Cluster expansion of a lattice gas on the stacked triangular lattice: how to share the energy among clusters

The infinite stacked triangular lattice consists of the integer points (x, y, z), with metric R² = x² + xy + y² + 2z². Each site has an occupation n = 0 or 1, and H = Σ V nᵢnⱼ + Σ W nᵢnⱼnₖ + Σ Y nᵢnⱼnₖnₗ − Σ μ nᵢ, counting each pair once, with couplings labelled by symmetry class. W acts on every image of the equilateral triangle (0,0,0), (1,0,0), (0,1,0) (2 per site). Y acts on every image of the rhombus (0,0,0), (1,0,0), (0,1,0), (1,1,0) (3 per site).

class | R² | example | pairs per site
1 | 1 | (0,0,0) to (1,0,0) | 3
2 | 2 | (0,0,0) to (0,0,1) | 1
3 | 3 | (0,0,0) to (1,0,1), Δz = ±1 | 6

Bound the ground-state energy per site, E₀, for (V₁, V₂, V₃, W, Y, μ) = (4, −1, 1, 2, 1, 3), (3, −1, 2, −1, 1, 21) and (3, 2, 1, −1, −1, 19).

With spatial averages θ = ⟨n⟩, P = ⟨nᵢnⱼ⟩, T = ⟨nᵢnⱼnₖ⟩ and U = ⟨nᵢnⱼnₖnₗ⟩, the energy per site is E = 3V₁P₁ + V₂P₂ + 6V₃P₃ + 2WT + 3YU − μθ. If a cluster's energy ε averages to E over its symmetry images, then E₀ ≥ min ε. Equal shares divide each coefficient by the number of such terms in the cluster. Optimized shares, from a linear program, move weight between terms that are congruent under the lattice's symmetries. Consistent marginals also allow differences of congruent products that are not in H, which average to zero too. Every bound is checked exactly on all states. The clusters need not be nested, and a site's letter also stands for its value.

sites | cluster | terms in θ, P₁, P₂, P₃, T, U | states up to symmetry
9 | a (0,0,−1), b (0,−1,0), c (1,−1,0), d (−1,0,0), e (0,0,0), f (1,0,0), g (−1,1,0), k (0,1,0), l (0,0,1) | 9, 12, 2, 12, 6, 6 | 78
10 | a (0,0,0), b (1,0,0), c (2,0,0), d (0,1,0), e (1,1,0), f (0,0,1), g (1,0,1), k (2,0,1), l (0,1,1), m (1,1,1) | 10, 14, 5, 14, 6, 4 | 288
14 | a (1,0,0), b (2,0,0), c (0,1,0), d (1,1,0), e (2,1,0), f (0,2,0), g (1,2,0), k (1,0,1), l (2,0,1), m (0,1,1), o (1,1,1), p (2,1,1), r (0,2,1), s (1,2,1) | 14, 24, 7, 24, 12, 12 | 904

For (4, −1, 1, 2, 1, 3), take particles only where x − y ≡ 0 mod 3 (3-site cell, space group P6/mmm). Its moments (θ, P₁, P₂, P₃, T, U) are (1/3, 0, 1/3, 0, 0, 0), so E₀ ≤ −4/3. The table gives a lowest state of each cluster under equal shares, and its lower bounds. Gaps, in brackets, are relative to the ordering energy (a uniformly random configuration’s energy minus this one’s), 55/16 + 4/3 = 229/48. Consistent marginals gain nothing over optimized shares on these clusters.

sites | lowest state | equal | optimized
9 | 100010001 | −2 (14%) | −4/3
10 | 0011000110 | −8/5 (5.6%) | −4/3
14 | 01100010110001 | −12/7 (8.0%) | −4/3

So E₀ = −4/3. On 9 sites equal shares pick 100010001, which, averaged over the cluster's symmetries, gives ⟨b⟩ = 0 but ⟨a⟩ = 1, although these are congruent.

For (3, −1, 2, −1, 1, 21), take vacancies only where x − y ≡ 0 mod 3 (3-site cell, space group P6/mmm). Its moments are (2/3, 1/3, 2/3, 1/3, 0, 0), so E₀ ≤ −23/3. Gaps, in brackets, are relative to the ordering energy, −89/16 + 23/3 = 101/48. Consistent marginals gain nothing over optimized shares on these clusters.

sites | lowest state | equal | optimized
9 | 011101110 | −19/2 (87%) | −23/3
10 | 1010110101 | −51/5 (120%) | −23/3
14 | 01100010110001 | −66/7 (84%) | −23/3

So E₀ = −23/3. On 9 sites equal shares pick 011101110, which gives ⟨be⟩ = 0 but ⟨bc⟩ = 1.

For (3, 2, 1, −1, −1, 19), take vacancies only where 2x − 2y + 3z ≡ 0, 2 mod 6 (6-site cell, space group P6/mmm). Its moments are (2/3, 1/2, 1/3, 1/3, 1/2, 1/2), so E₀ ≤ −8. Gaps, in brackets, are relative to the ordering energy, −91/16 + 8 = 37/16. Consistent marginals gain nothing over optimized shares on these clusters.

sites | lowest state | equal | optimized
9 | 011111110 | −97/9 (120%) | −41/5 (8.6%)
10 | 1010011111 | −123/14 (34%) | −8
14 | 01100011111111 | −237/28 (20%) | −8

So E₀ = −8.

The linear programs for the two largest clusters took 0.1 s on 10 sites and 0.4 s on 14 sites.